Lattice gas on the 1/5-depleted square lattice, with a hard core, V₂, V₂′ and V₃

The infinite 1/5-depleted square lattice consists of the integer points (x, y) with x + 2y not divisible by 5, with metric R² = x² + y². Each site has an occupation n = 0 or 1, and H = Σ V nᵢnⱼ, counting each pair once, with couplings labelled by symmetry class. No two particles may form a pair of class 1 or 1′.

class | R² | example | pairs per site
1 | 1 | (1,0) to (2,0) | 1
1′ | 1 | (0,1) to (1,1) | 1/2
2 | 2 | (1,0) to (0,1), ends share no class-1 neighbours | 1
2′ | 2 | (1,0) to (2,1), ends share 2 class-1 neighbours | 1/2
3 | 4 | (1,0) to (3,0), a site at its midpoint | 1

Bound the least energy per site E₀ at each density θ from 0 to close packing, for (V₂, V₂′, V₃) = (2, 2, 1), (3, −3, −1), (20, −7, 14) and (10, 1, 10).

With spatial averages θ = ⟨n⟩ and P = ⟨nᵢnⱼ⟩, the energy per site is E = V₂P₂ + (1/2)V₂′P₂′ + V₃P₃. An inequality that holds in every state of a small cluster can be averaged over all the cluster's symmetry images. That makes it a linear constraint on these moments in any configuration, periodic or not. Below, a, b, c, … are the values on a cluster's sites, in order, and brackets give the classes of their pairs. Coexisting domains of two structures attain the chord between their points (θ, E). Kanamori's method proves a chord to be E₀ by writing E minus the chord as a sum of nonnegative terms.

For (2, 2, 1), E = 2P₂ + P₂′ + P₃. A search of periodic cells suggests these structures, with moments (θ, P₂, P₂′, P₃):
I: the empty lattice; (0, 0, 0, 0); E = 0
II: particles only where 2x − y ≡ 2 mod 5 (4-site cell); (1/4, 0, 0, 0); E = 0
III: particles only where 2x − y ≡ 1, 4, 8, 12 mod 15 (12-site cell); (1/3, 0, 1/6, 1/6); E = 1/3
IV: particles only where 2x − y ≡ 1, 4, 7 mod 10 (8-site cell); (3/8, 1/8, 1/4, 1/8); E = 5/8
V: particles only where x + y ≡ 0 mod 2 (8-site cell); (1/2, 1/2, 1/2, 1/2); E = 2

Chord I–II is exact, as E = 2P₂ + P₂′ + P₃ ≥ 0.
On the 4-site cluster a (1,0), b (0,1), c (1,1), d (2,1) [ac, bc, cd excluded; ab in class 2; ad in 2′; bd in 3], the integer N = a+b+c+d has ⟨N⟩ = 4θ and ⟨N²⟩ = 4θ + 2P₂ + 2P₂′ + 2P₃, so (N−1)(N−2) ≥ 0 gives L₁ = 1 − 4θ + P₂ + P₂′ + P₃ ≥ 0.
Chord II–III is exact, as E − (4θ − 1) = L₁ + P₂ ≥ 0.
On the right triangle a (1,0), b (0,1), c (1,1) [ac, bc excluded; ab in 2], (a+b+c−1)(a+b+c−2) ≥ 0 gives L₂ = 1 − 3θ + P₂ ≥ 0.
Chord III–IV is exact, as E − (7θ − 2) = L₁ + L₂ ≥ 0.
On (1,0), (2,0), (3,0) [ab, bc excluded; ac in 3], (a+b+c−1)(a+b+c−2) ≥ 0 gives L₃ = 1 − 3θ + P₃ ≥ 0.
On the square a (1,0), b (2,0), c (1,1), d (2,1) [ab, ac, bd, cd excluded; ad, bc in 2′], N = a+b+c+d has ⟨N⟩ = 4θ and ⟨N²⟩ = 4θ + 4P₂′, so (N−1)(N−2) ≥ 0 gives L₄ = 1 − 4θ + 2P₂′ ≥ 0.
Chord IV–V is exact, as E − (11θ − 7/2) = 2L₂ + L₃ + (1/2)L₄ ≥ 0.
On (1,0), (2,1) [in class 2′], L₅ = ⟨b(1−a)⟩ = θ − P₂′ ≥ 0.
Also 1/2 − θ = (1/2)L₄ + L₅, so V is close-packed.

So at chemical potential μ the ground state has θ = 1/4 for 0 < μ < 4, θ = 1/3 for 4 < μ < 7 and θ = 3/8 for 7 < μ < 11. A linear program at fixed θ also bounds E₀, starting from the range that the one-site moment leaves each term alone (Fréchet's inequalities). The table gives its bound at the θ of II, III, IV and V as larger clusters are admitted, and the worst gap there, relative to |E| = 2 of V.

θ | 1/4 | 1/3 | 3/8 | 1/2 | gap
each term alone (Fréchet) | 0 | 0 | 0 | 0 | 100%
plus L on ≤ 3 sites | 0 | 0 | 3/8 | 3/2 | 25%
plus L on ≤ 4 sites | 0 | 1/3 | 5/8 | 2 | 0

For (3, −3, −1), E = 3P₂ − (3/2)P₂′ − P₃. The candidates are:
I: θ = 0, E = 0
VI: particles only where 3x + y ≡ 2, 8 mod 10 (8-site cell); (1/4, 0, 1/4, 0); E = −3/8
III: θ = 1/3, E = −5/12
VII: particles only at (1,0), (3,0), (0,1), (2,1), (1,3), (0,4), with periods (4,−2), (2,4) (16-site cell); (3/8, 1/8, 3/8, 1/8); E = −5/16
V: θ = 1/2, E = 1/4

On (1,0), (0,1), (2,1) [ab in 2; ac in 2′; bc in 3], (a+b−c)(a+b−c−1) ≥ 0 gives L₆ = θ + P₂ − P₂′ − P₃ ≥ 0.
Chord I–VI is exact, as E + (3/2)θ = (1/2)L₅ + L₆ + 2P₂ ≥ 0.
On a (0,−1), b (−1,0), c (1,0), d (−1,1), e (0,1), f (1,1) [bd, cf, de, ef excluded; be, ce in 2; df in 3; ae, bc in a further class 3′, with R² = 4; ad, bf in a further class 4, with R² = 5; af, cd in a further class 4′, with R² = 5], L₇ = ⟨bce + (1−b)(1−c)(1−d)(1−e)(1−f) + a(1−d)(1−e)(1−f) + df(1−a)⟩ = 1 − 4θ + 2P₂ + 2P₃ ≥ 0.
Chord VI–III is exact, as E − (−(1/2)θ − 1/4) = (3/2)L₆ + (1/4)L₇ + P₂ ≥ 0.
Chord III–VII is exact, as E − ((5/2)θ − 5/4) = L₂ + (3/2)L₆ + (1/4)L₇ ≥ 0.
Chord VII–V is exact, as E − ((9/2)θ − 2) = 2L₂ + (1/2)L₅ + L₆ ≥ 0.
So θ = 1/4 for −3/2 < μ < −1/2, θ = 1/3 for −1/2 < μ < 5/2 and θ = 3/8 for 5/2 < μ < 9/2. At θ = 1/3 the linear program's bound, with Fréchet's inequalities always kept, drops from −5/12 to −5/6 without L₆ and −1/2 without L₇. No other single L matters there.

For (20, −7, 14), E = 20P₂ − (7/2)P₂′ + 14P₃. The candidates are:
I: θ = 0, E = 0
VI: θ = 1/4, E = −7/8
VII: θ = 3/8, E = 47/16
V: θ = 1/2, E = 61/4

Chord I–VI is exact, as E + (7/2)θ = (7/2)L₅ + 20P₂ + 14P₃ ≥ 0.
Chord VI–VII is exact, as E − ((61/2)θ − 17/2) = (1/2)L₅ + 3L₆ + (17/2)L₇ ≥ 0.
Chord VII–V is exact, as E − ((197/2)θ − 34) = 20L₂ + 14L₃ + (7/2)L₅ ≥ 0.
So θ = 1/4 for −7/2 < μ < 61/2 and θ = 3/8 for 61/2 < μ < 197/2. At θ = 1/2 the linear program's bound drops from 61/4 to 33/4 without L₃. No other single L matters there.

For (10, 1, 10), E = 10P₂ + (1/2)P₂′ + 10P₃. The candidates are:
I: θ = 0, E = 0
II: θ = 1/4, E = 0
IV: θ = 3/8, E = 21/8
V: θ = 1/2, E = 41/4

Chord I–II is exact, as E = 10P₂ + (1/2)P₂′ + 10P₃ ≥ 0.
Chord II–IV is exact, as E − (21θ − 21/4) = (1/4)L₄ + 5L₇ ≥ 0.
Chord IV–V is exact, as E − (61θ − 81/4) = 10L₂ + 10L₃ + (1/4)L₄ ≥ 0.
So θ = 1/4 for 0 < μ < 21 and θ = 3/8 for 21 < μ < 61. At θ = 1/2 the linear program's bound drops from 41/4 to 21/4 without L₃ and 10 without L₄. No other single L matters there.

The searches whose results were kept took 0.1 s, with candidate clusters and inequalities already listed.